Critical couplings of two, three and many bosons with the attraction e^(−r) + e^(−3r)

In the 3D continuum (ħ = 1), N bosons have H = Σ pᵢ²/2 − gΣ v(rᵢⱼ), with v = e^(−r) + e^(−3r). Let g(N) be the infimum of the g at which H takes negative values. Bound g(3), and compare with g(2).

Final and intermediate bounds are rounded outwards (lower ones down, upper ones up), with the terms of ⟨v⟩ rounded down and the closing ranges of g inwards. Gaps come from the printed bounds.

1. Reduction to a pair. Since Σ pᵢ² ≥ Σ (pᵢ − pⱼ)²/N, H is at least 2/N of a sum of two-body Hamiltonians with coupling Ng/2. So g(N) ≥ 2g(2)/N. As v ≥ 0, by Birman and Schwinger 1/g(2) is the largest eigenvalue of the s-wave kernel K = √v(r)·min(r, r′)·√v(r′) on r > 0. No eigenvalue is negative, so the largest lies between tr K²/tr K and √(tr K²) ≤ tr K.

2. The trace. tr K = ∫rv dr = 1 + 1/9 = 10/9, so g(2) ≥ 0.9 and g(3) ≥ 2·0.9/3 = 0.6.

3. The trace of the square. tr K² = 2∫vI dr, where I = ∫₀ʳ s²v ds = 56/27 − (2 + 2r + r²)e^(−r) − (2/27 + 2r/9 + r²/3)e^(−3r). Collecting equal exponents, tr K² = 2(56/27 − 7/4 + 56/81 − 151/216 − 7/324) = 191/324. So 1.302 ≤ 1/√(tr K²) ≤ g(2) ≤ tr K/tr K² ≤ 1.885, and g(3) ≥ 2·1.302/3 = 0.868.

4. Three bosons. In exp(−0.2(r₁₂ + r₁₃ + r₂₃)), integrating out the third particle gives r₁₂ the density (64r²/875 + 128r³/4375 + 256r⁴/65625)e^(−0.8r), so ⟨v⟩ ≥ 0.025083 + 0.016722 + 0.004954 + 0.002665 + 0.000841 + 0.000118 = 0.050383. By parts, the kinetic energy for each pair is 0.2⟨1/r⟩ = 2/35, and ⟨H⟩ < 0 once g⟨v⟩ exceeds it. So g(3) ≤ (2/35)/0.050383 ≤ 1.135.

5. Many bosons. With all in e^(−r/2), r₁₂ has the density (r²/16 + r³/16 + r⁴/48)e^(−r), so ⟨v⟩ ≥ 0.015625 + 0.023437 + 0.015625 + 0.001953 + 0.001464 + 0.000488 = 0.058592. The relative kinetic energy is (1/8)(N − 1), against gN(N − 1)⟨v⟩/2. So N·g(N) ≤ (1/4)/0.058592 ≤ 4.267, while step 1 gives N·g(N) ≥ 2.604.

Result: 0.868 ≤ g(3) ≤ 1.135. Relative to the lower bound on g(2), 1.302, the gaps are 41.1% (trace) and 20.5% (trace of the square). For 1.135 < g < 1.302, three bind and two don't. For 0.854 < g < 0.868, five have negative energy and three don't. Numerically g(2) ≈ 1.336 (uncertified).

Second case. N bosons have H = Σ pᵢ²/2 − gΣ v(rᵢⱼ), with v = e^(−r) + 6e^(−3r).

1. Reduction to a pair. As in the last case.

2. The trace. tr K = ∫rv dr = 1 + 2/3 = 5/3, so g(2) ≥ 0.6 and g(3) ≥ 2·0.6/3 = 0.4.

3. The trace of the square. tr K² = 2∫vI dr, where I = ∫₀ʳ s²v ds = 22/9 − (2 + 2r + r²)e^(−r) − (4/9 + 4r/3 + 2r²)e^(−3r). Collecting equal exponents, tr K² = 2(22/9 − 7/4 + 44/9 − 151/36 − 7/9) = 11/9. So 0.9045 ≤ 1/√(tr K²) ≤ g(2) ≤ tr K/tr K² ≤ 1.364, and g(3) ≥ 2·0.9045/3 = 0.603.

4. Three bosons. In exp(−(1/4)(r₁₂ + r₁₃ + r₂₃)), integrating out the third particle gives r₁₂ the density (r²/7 + r³/14 + r⁴/84)e^(−r), so ⟨v⟩ ≥ 0.03571 + 0.02678 + 0.00892 + 0.02678 + 0.01004 + 0.00167 = 0.1099. By parts, the kinetic energy for each pair is (1/4)⟨1/r⟩ = 5/56, and ⟨H⟩ < 0 once g⟨v⟩ exceeds it. So g(3) ≤ (5/56)/0.1099 = 6250/7693 ≤ 0.813.

5. Many bosons. With all in e^(−2r/3), r₁₂ has the density (4r²/27 + 16r³/81 + 64r⁴/729)e^(−4r/3), so ⟨v⟩ ≥ 0.02332 + 0.03998 + 0.03046 + 0.02184 + 0.02016 + 0.00827 = 0.14403. The relative kinetic energy is (2/9)(N − 1), against gN(N − 1)⟨v⟩/2. So N·g(N) ≤ (4/9)/0.14403 ≤ 3.086, while step 1 gives N·g(N) ≥ 1.809.

Result: 0.603 ≤ g(3) ≤ 0.813. Relative to the lower bound on g(2), 0.9045, the gaps are 45.7% (trace) and 23.2% (trace of the square). For 0.813 < g < 0.9045, three bind and two don't. For 0.515 < g < 0.603, six have negative energy and three don't. Numerically g(2) ≈ 0.9355 (uncertified).

Third case. N bosons have H = Σ pᵢ²/2 − gΣ v(rᵢⱼ), with v = e^(−r) + 27e^(−3r).

1. Reduction to a pair. As in the last case.

2. The trace. tr K = ∫rv dr = 1 + 3 = 4, so g(2) ≥ 0.25 and g(3) ≥ 2·0.25/3 = 1/6 ≥ 0.1666.

3. The trace of the square. tr K² = 2∫vI dr, where I = ∫₀ʳ s²v ds = 4 − (2 + 2r + r²)e^(−r) − (2 + 6r + 9r²)e^(−3r). Collecting equal exponents, tr K² = 2(4 − 7/4 + 36 − 151/8 − 63/4) = 29/4. So 0.3713 ≤ 1/√(tr K²) ≤ g(2) ≤ tr K/tr K² ≤ 0.5518, and g(3) ≥ 2·0.3713/3 ≥ 0.2475.

4. Three bosons. In exp(−(1/2)(r₁₂ + r₁₃ + r₂₃)), integrating out the third particle gives r₁₂ the density (8r²/7 + 8r³/7 + 8r⁴/21)e^(−2r), so ⟨v⟩ ≥ 0.0846 + 0.0846 + 0.0376 + 0.4937 + 0.2962 + 0.0789 = 1.0756. By parts, the kinetic energy for each pair is (1/2)⟨1/r⟩ = 5/14, and ⟨H⟩ < 0 once g⟨v⟩ exceeds it. So g(3) ≤ (5/14)/1.0756 ≤ 0.3321.

5. Many bosons. With all in e^(−5r/4), r₁₂ has the density (125r²/128 + 625r³/256 + 3125r⁴/1536)e^(−5r/2), so ⟨v⟩ ≥ 0.0455 + 0.0976 + 0.0929 + 0.3169 + 0.4322 + 0.2619 = 1.247. The relative kinetic energy is (25/32)(N − 1), against gN(N − 1)⟨v⟩/2. So N·g(N) ≤ (25/16)/1.247 ≤ 1.254, while step 1 gives N·g(N) ≥ 0.7426.

Result: 0.2475 ≤ g(3) ≤ 0.3321. Relative to the lower bound on g(2), 0.3713, the gaps are 44.6% (trace) and 22.8% (trace of the square). For 0.3321 < g < 0.3713, three bind and two don't. For 0.209 < g < 0.2475, six have negative energy and three don't. Numerically g(2) ≈ 0.3822 (uncertified).

Fourth case. N bosons have H = Σ pᵢ²/2 − gΣ v(rᵢⱼ), with v = e^(−r) − e^(−3r).

1. Reduction to a pair. As in the last case.

2. The trace. tr K = ∫rv dr = 1 − 1/9 = 8/9, so g(2) ≥ 1.125 and g(3) ≥ 2·1.125/3 = 0.75.

3. The trace of the square. tr K² = 2∫vI dr, where I = ∫₀ʳ s²v ds = 52/27 − (2 + 2r + r²)e^(−r) + (2/27 + 2r/9 + r²/3)e^(−3r). Collecting equal exponents, tr K² = 2(52/27 − 7/4 − 52/81 + 151/216 − 7/324) = 137/324. So 1.537 ≤ 1/√(tr K²) ≤ g(2) ≤ tr K/tr K² ≤ 2.103, and g(3) ≥ 2·1.537/3 = 1537/1500 ≥ 1.024.

4. Three bosons. In exp(−(1/6)(r₁₂ + r₁₃ + r₂₃)), integrating out the third particle gives r₁₂ the density (8r²/189 + 8r³/567 + 8r⁴/5103)e^(−2r/3), so ⟨v⟩ ≥ 0.018285 + 0.010971 + 0.002925 − 0.001718 − 0.000469 − 0.000057 = 0.029937. By parts, the kinetic energy for each pair is (1/6)⟨1/r⟩ = 5/126, and ⟨H⟩ < 0 once g⟨v⟩ exceeds it. So g(3) ≤ (5/126)/0.029937 ≤ 1.326.

5. Many bosons. With all in e^(−r/2), r₁₂ has the density (r²/16 + r³/16 + r⁴/48)e^(−r), so ⟨v⟩ ≥ 0.015625 + 0.023437 + 0.015625 − 0.001954 − 0.001465 − 0.000489 = 0.050779. The relative kinetic energy is (1/8)(N − 1), against gN(N − 1)⟨v⟩/2. So N·g(N) ≤ (1/4)/0.050779 ≤ 4.924, while step 1 gives N·g(N) ≥ 3.074.

Result: 1.024 ≤ g(3) ≤ 1.326. Relative to the lower bound on g(2), 1.537, the gaps are 37.5% (trace) and 19.6% (trace of the square). For 1.326 < g < 1.537, three bind and two don't. For 0.985 < g < 1.024, five have negative energy and three don't. Numerically g(2) ≈ 1.566 (uncertified).